Extinction rate of a population with infection, pair reproduction and erosion

Each site of an infinite chain is empty (0) or holds a particle (1). Strings of adjacent sites change as follows:
1 → 0 at rate 1
10 → 11 and 01 → 11 at rate 0.25 each
110 → 111 and 011 → 111 at rate 1 each
10 → 00 and 01 → 00 at rate 0.5 each
Bound the gap α above the empty state: the supremum of the rates at which the mean particle number decays exponentially from every finite start.

Bounds are rounded outwards (lower ones down, upper ones up). Percentages come from the printed bounds.

Let [w] count the occurrences of a pattern w, with * for any site, and let a prime denote the expected rate of change. Empty sites can be eliminated, as in [10] = [1] − [11]. Then
[1]′ = −1.5[1] + 2.5[11] − 2[111]
[11]′ = 0.5[1] − 1.5[11] + 0.5[1*1] − 1.5[111] + [1*11] + [11*1] − 2[1111]
[1*1]′ = 2.5[11] − 4[1*1] − 1.5[111] + 0.5[1**1] + 0.25[1*11] + 0.25[11*1] + [1**11] − [1*111] + [11**1] − [111*1]
[111]′ = 2.5[11] + 0.5[1*1] − 7[111] + 1.25[1*11] + 1.25[11*1] − 1.5[1111] + 2[11*11] − 2[11111]

Lower bounds. These equations need not close. It is enough to find a combination F, at least a multiple of the particle number, with F′ ≤ −γF in every finite configuration; then α ≥ γ.
- F = [1] has F′ = −1.5[1] + 2.5[11] − 2[111]. On the configurations 1, 11, 101, 111, 1001, 1011, 1101, 1111, −F′/F is 1.50, 0.25, 1.50, 0.50, 1.50, 0.67, 0.67, 0.63. In general −F′ − 0.25F = 1.25[010] + 0.75[111] ≥ 0, so α ≥ 0.25.
- F = 8[1] + 12[11] + [1*1] − 8[111] = 8[1] + 5[11] + 7[011] + [101] has F′ = −6[1] − 15.5[11] − 2[1*1] + 20.5[111] + 0.5[1**1] + 2.25[1*11] + 2.25[11*1] − 12[1111] + [1**11] − [1*111] + [11**1] − 16[11*11] − [111*1] + 16[11111]. On the configurations 1, 11, 101, 111, 1001, 1011, 1101, 1111, −F′/F is 0.75, 0.98, 0.82, 0.74, 0.72, 0.89, 0.89, 0.75. In general −F′ − 0.68F = 0.03[1] + 0.03[01] + 0.07[101] + 0.5[0001] + 5.87[0110] + 1.13[1111] + [00011] + 1.75[01010] + [11000] + 12.25[11011] ≥ 0, so α ≥ 0.68.

Upper bounds. Ending the process once its particles span more than 3 sites only speeds the decay. The shapes 1, 11, 101, 111 then have the generator G = [[−2.5,0.5,0,0], [3,−5.5,0,2.5], [4,0,−5,0.5], [0,3,1,−6.5]]. The vector f = (21, 34, 29, 27) has −Gf = (35.5, 56.5, 47.5, 44.5) ≤ 1.70f, so α ≤ 1.70. Widths 2, 4, 6, 9, 12 with f optimized give 2.07, 1.37, 1.02, 0.848, 0.8130 (the last in 4 s).

An F with F′ ≥ −γF likewise gives α ≤ γ. Linear programs over the patterns up to each length, verified in integers, give:
length | α ≥ | α ≤ | seconds
1 | 0.250 | 1.50 | 0.2
2 | 0.250 | 1.30 | 0.2
3 | 0.688 | 0.928 | 0.2
4 | 0.759 | 0.861 | 0.3
5 | 0.793 | 0.827 | 0.4
6 | 0.8005 | 0.8129 | 0.7
8 | 0.8038 | 0.8054 | 14

So 0.8038 ≤ α ≤ 0.8054, a width of 0.20% of the upper bound. Counts of single sites reach 31% of the upper bound.